Six-state clock model on the Lieb lattice, with J₁, J₂, J₃ and J₃′

The infinite Lieb lattice consists of the integer points (x, y) with no odd coordinate (type A) or one (type B), with metric R² = x² + y². Each site has an angle φ that is a multiple of 60°, and H = Σ 2J cos(φᵢ − φⱼ), counting each pair once, with couplings labelled by symmetry class.

class | R² | example | pairs per site
1 | 1 | (0,0) to (1,0), A–B | 4/3
2 | 2 | (1,0) to (0,1), B–B | 4/3
3 | 4 | (0,0) to (2,0), A–A | 2/3
3′ | 4 | (−1,0) to (1,0), B–B, a site at its midpoint | 2/3

Bound the ground-state energy per site, E₀, for (J₁, J₂, J₃, J₃′) = (3, 2, 1, 1), (4, −3, 4, −4), (3, −1, 1, 1) and (4, 2, −1, −1).

With spatial averages C = ⟨2cos(φᵢ − φⱼ)⟩, the energy per site is E = (4/3)J₁C₁ + (4/3)J₂C₂ + (2/3)J₃C₃ + (2/3)J₃′C₃′. An inequality that holds in every state of a small cluster can be averaged over all the cluster's symmetry images. That makes it a linear constraint on these moments in any configuration, periodic or not. Below, a, b, c, … are the values on a cluster's sites, in order, and brackets give the classes of their pairs. Each step adds a constraint that the last optimum violates, and minimizes E again. The steps were picked from a wider search, with the final certificate known.

For (3, 2, 1, 1), E = 4C₁ + (8/3)C₂ + (2/3)C₃ + (2/3)C₃′. Term by term, E ≥ −16 at the moments (C₁, C₂, C₃, C₃′) = (−2, −2, −2, −2).
On the right triangle a (0,0), b (1,0), c (0,1) [ab, ac in class 1; bc in 2], with [ab] for 2cos(a − b), [ab] + [ac] + 2[bc] ≥ −4 in all 6³ states, so L₁ = 2 + C₁ + C₂ ≥ 0. It was −2 at the last optimum; now linear programming gives E ≥ −32/3 at (−2, 0, −2, −2).
On the straight row a (0,0), b (1,0), c (2,0) [ab, bc in 1; ac in 3], [ab] + 2[ac] + [bc] ≥ −4 in all 6³ states, so L₂ = 2 + C₁ + C₃ ≥ 0. It was −2; now E ≥ −28/3 at (−2, 0, 0, −2).
On the sites of L₁, 3[ab] + 3[ac] + 2[bc] ≥ −8 in all 6³ states, so L₃ = 4 + 3C₁ + C₂ ≥ 0. It was −2; now E ≥ −26/3 at (−1, −1, −1, −2).
On (−1,0), (1,0), (0,1) [ac, bc in 2; ab in 3′], 2[ab] + [ac] + [bc] ≥ −4 in all 6³ states, so L₄ = 2 + C₂ + C₃′ ≥ 0. It was −1; now E ≥ −8 at (−1, −1, −1, −1).
On the centred square a (0,−1), b (−1,0), c (0,0), d (1,0), e (0,1), add these lines, whose means follow the arrows:
  3([ac] + [bc] + [cd] + [ce]) → 12C₁
  2([ab] + [ad] + [be] + [de]) → 8C₂
  2([ae] + [bd]) → 4C₃′
Over 6⁵ states the least sum is −12, so L₅ = 3 + 3C₁ + 2C₂ + C₃′ ≥ 0. It was −3; now E ≥ −6 at (−1, −1, −1, 2).
The certificate is E + 6 = (4/3)L₁ + (2/3)L₂ + (2/3)L₅, in which no term is negative. From above, a search of periodic cells suggests φ = 300° at (0,0), (1,0), (1,2); otherwise φ = 120°, with periods (2,2), (2,−2) (6-site √2×√2 cell). Per cell 2cos(φᵢ − φⱼ) sums to 0 over 8, −16 over 8, −8 over 4 and 8 over 4 pairs, and the moments are (0, −2, −2, 2), so −6 ≤ E₀ ≤ −16/3. The gap, (2/3)·1 = 2/3, comes from L₅ = 1. The search did not close it.
Relative to the ordering energy (a uniformly random configuration’s energy minus this one’s), 16/3, the gap went 200%, 100%, 75%, 63%, 50%, 13%, and dropping one constraint widens it to 21% (L₁), 25% (L₂) or 50% (L₅). The simpler choice of φ = 300° at (0,0); φ = 180° at (0,1); otherwise φ = 60°, with periods (2,0), (0,2) (3-site cell) has moments (−1, −1, 2, 2), so the certificate's nonzero term is L₂ = 3, and it lies (2/3)·3 = 2 above the lower bound.

For (4, −3, 4, −4), E = (16/3)C₁ − 4C₂ + (8/3)C₃ − (8/3)C₃′. With L₁ to L₅, E ≥ −24 at (−2, 2, 0, 2).
On the sites of L₂, 3[ab] + 2[ac] + 3[bc] ≥ −8 in all 6³ states, so L₆ = 4 + 3C₁ + C₃ ≥ 0. It was −2; now E ≥ −64/3 at (−1, 2, −1, 2).
The certificate is E + 64/3 = (4/3)L₂ + (4/3)L₆ + 4(2 − C₂) + (8/3)(2 − C₃′). Take φ = 180° where x + y ≡ 0 mod 4; φ = 60° for 2; otherwise φ = 300° (6-site √2×√2 cell). Per cell 2cos(φᵢ − φⱼ) sums to −8 over 8, 16 over 8, −4 over 4 and 8 over 4 pairs, which matches the optimum, so E₀ = −64/3.
Relative to the ordering energy, 64/3, the gap went 13%, 0, and dropping one constraint reopens it to 4.2% (L₂) or 13% (L₆). For general couplings the multipliers are (3J₃ − 2J₁)/3 on L₂, (2J₁ − J₃)/3 on L₆, −4J₂/3 on (2 − C₂) and −2J₃′/3 on (2 − C₃′). Varying J₂ alone, the proof holds for J₂ ≤ 0.

For (3, −1, 1, 1), E = 4C₁ − (4/3)C₂ + (2/3)C₃ + (2/3)C₃′. With L₁ to L₆, E ≥ −10 at (−2, 2, 2, −1).
On (−1,0), (0,0), (1,0) [ab, bc in 1; ac in 3′], 3[ab] + 2[ac] + 3[bc] ≥ −8 in all 6³ states, so L₇ = 4 + 3C₁ + C₃′ ≥ 0. It was −3; now E ≥ −8 at (−2, 2, 2, 2).
The certificate is E + 8 = (2/3)L₆ + (2/3)L₇ + (4/3)(2 − C₂). Take φ = 0° on type A and φ = 180° on type B. Per cell 2cos(φᵢ − φⱼ) sums to −8 over 4, 8 over 4, 4 over 2 and 4 over 2 pairs, which matches the optimum, so E₀ = −8.
Relative to the ordering energy, 8, the gap went 25%, 0, and dropping one constraint reopens it to 17% (L₆) or 25% (L₇). For general couplings the multipliers are 2J₃/3 on L₆, 2J₃′/3 on L₇, (4J₁ − 6J₃ − 6J₃′)/3 on (2 + C₁) and −4J₂/3 on (2 − C₂). Varying J₃′ alone, the proof holds for 0 ≤ J₃′ ≤ 1.

For (4, 2, −1, −1), E = (16/3)C₁ + (8/3)C₂ − (2/3)C₃ − (2/3)C₃′. With L₁ to L₇, E ≥ −32/3 at (−1, −1, 2, 2).
The certificate is E + 32/3 = (4/3)L₁ + (4/3)L₃ + (2/3)(2 − C₃) + (2/3)(2 − C₃′). Take φ = 300° at (0,0); φ = 180° at (0,1); otherwise φ = 60°, with periods (2,0), (0,2) (3-site cell). Per cell 2cos(φᵢ − φⱼ) sums to −4 over 4, −4 over 4, 4 over 2 and 4 over 2 pairs, which matches the optimum, so E₀ = −32/3.
Relative to the ordering energy, 32/3, dropping one constraint reopens the gap to 13% (L₃). Dropping just L₁ costs nothing. As C₁ = −1 − (1/2)L₁ + (1/2)L₃, any configuration within ε of E₀ has −1 − (3/8)ε ≤ C₁ ≤ −1 + (3/8)ε.

The searches whose results were kept took 0.1 s.